Ground state of 23 particles with the Riesz repulsion 1/r² in a 2D harmonic trap

23 identical classical particles move in 2 dimensions, each with the energy U = ρ²/2 at distance ρ from the centre. Each of the 253 pairs adds v = 1/r², with r the straight-line distance. Enclose the lowest energy E₀ over all configurations.

Bounds are rounded outwards (lower ones down, upper ones up). Gaps come from the printed bounds, and shares of the gap are rounded so that they add up.

The tangent in r² at r = 2.61 gives v ≥ 0.29359 − 0.02155r² (rounded outwards). As Σ_pairs r² ≤ 23 Σρ², each particle is left with U − 0.49565ρ² ≥ 0, and E₀ ≥ 74.2. A regular 23-gon at ρ = 2.58 has the distances 0.703, 1.392, 2.056, 2.681, 3.256, 3.771, 4.216, 4.581, 4.862, 5.052, 5.148. Unrounded, they give v = 2.026, 0.5160, 0.2366, 0.1391, 0.09430, 0.07032, 0.05627, 0.04764, 0.04230, 0.03918, 0.03773, with U = 3.3282, so E₀ ≤ 152.6.

The best of 600 numerical descents (one mirror line), with its particles grouped by ρ, and with distances and energies from the unrounded positions:
particles | ρ | azimuths φ (°) | nearest r | ΣU | Σv within
3 | 0.63 to 0.65 | 29 149 270 | 1.09 to 1.1 | 0.616 | 2.437
8 | 1.45 to 1.72 | 29 76 120 166 209 253 298 342 | 1.09 to 1.2 | 10.413 | 8.034
12 | 2.63 to 2.88 | 0 29 59 89 118 148 181 209 238 271 301 330 | 1.16 to 1.29 | 44.703 | 9.602
Pairs between rows add 10.835 (1 with 2), 5.123 (1 with 3), 19.700 (2 with 3). The total, verified and rounded up, gives E₀ ≤ 111.463.

Let K(x, x′) = Σ_m K_m(ρ, ρ′) cos m(φ − φ′). If each K_m is a positive semidefinite form in a few functions of ρ, then Σ_ij K, with i = j included, is a sum of squares. Subtracting it and sharing the one-body terms among the pairs gives E₀ ≥ 253 min [v − 2K(x, x′) + W(x) + W(x′)] with W = [U − K(x, x)]/22. With functions adapted to the trial configuration above, a semidefinite program picks K at sampled positions, and the minimum is then bounded rigorously on small cells, and far out by the growth of U. Its dual, the relaxed optimum, is a pair distribution that no configuration need have. The table gives its (uncertified) particle count and mean ρ in zones cut midway between the rows above. Gaps are relative to 23a|v′(a)| = 33.6, with a = 1.17 the median nearest distance.
functions for m = 0, 1, … | relaxed optimum | lower bound | gap | seconds
3 2 1 1 1 | 0.73 at 0.63, 16.89 at 1.57, 5.38 at 2.78 | 92.5 | 56% | 5.7
4 3 2 2 2 1 1 | 5.09 at 0.9, 6.65 at 1.83, 11.26 at 2.51 | 103.92 | 22% | 5.8
6 4 4 3 3 3 2 2 1 1 1 | 2.28 at 0.6, 8.24 at 1.49, 12.48 at 2.65 | 109.94 | 4.5% | 7.8
8 6 6 5 5 4 4 4 3 3 2 2 2 1 1 1 | 3.15 at 0.68, 7.86 at 1.63, 11.99 at 2.72 | 111.146 | 0.94% | 13
10 9 8 8 7 7 6 6 5 5 5 4 4 3 3 2 2 2 2 1 1 1 | 2.86 at 0.64, 8.14 at 1.61, 12 at 2.72 | 111.253 | 0.63% | 26

A harmonic costs nothing on a thin ring where its own sum vanishes. On the trial's largest row, the unrounded angles give Σ_ij cos m(φ − φ′) = 0.02, 0.001, 0.07, 0.13, 0.02, 5×10⁻⁵, 0.05, 0.52, 0.45, 0.002, 1.65, 134.78, 3.08, 0.25 for m = 1 to 14. Of the best kernel's gap of 0.210 (with shares from unrounded values), 19% is the trial's Σ_ij K, led by m = 4 (4%) and m = 8 (3%). Passing from sampled positions to whole cells loses 50%, and the rest is pairs above the minimum.

The number n of particles with ρ < 1.0625 is 3 in the trial and 2.86 in the best kernel's relaxed optimum. Once n is fixed, pairs with two, one or no particles there can have separate minima. For n = 3 a new kernel gives 3 × 0.443356 + 60 × 0.439789 + 190 × 0.439823 ≥ 111.283. One more kernel is made for n = 0 to 2 together and one for n = 4 to 23 together (94 s in all), and each n takes the best bound from any kernel, the earlier ones included:
n | E, at least
0 | 111.472
1 | 111.424
2 | 111.338
3 | 111.283
4 | 111.345
5 | 111.448
6 to 23 | 111.556
Bounds above 111.463 rule out all but n = 1 to 5 for a ground state. In all, 111.283 ≤ E₀ ≤ 111.463, a gap of 0.54% against the tangent's 111%.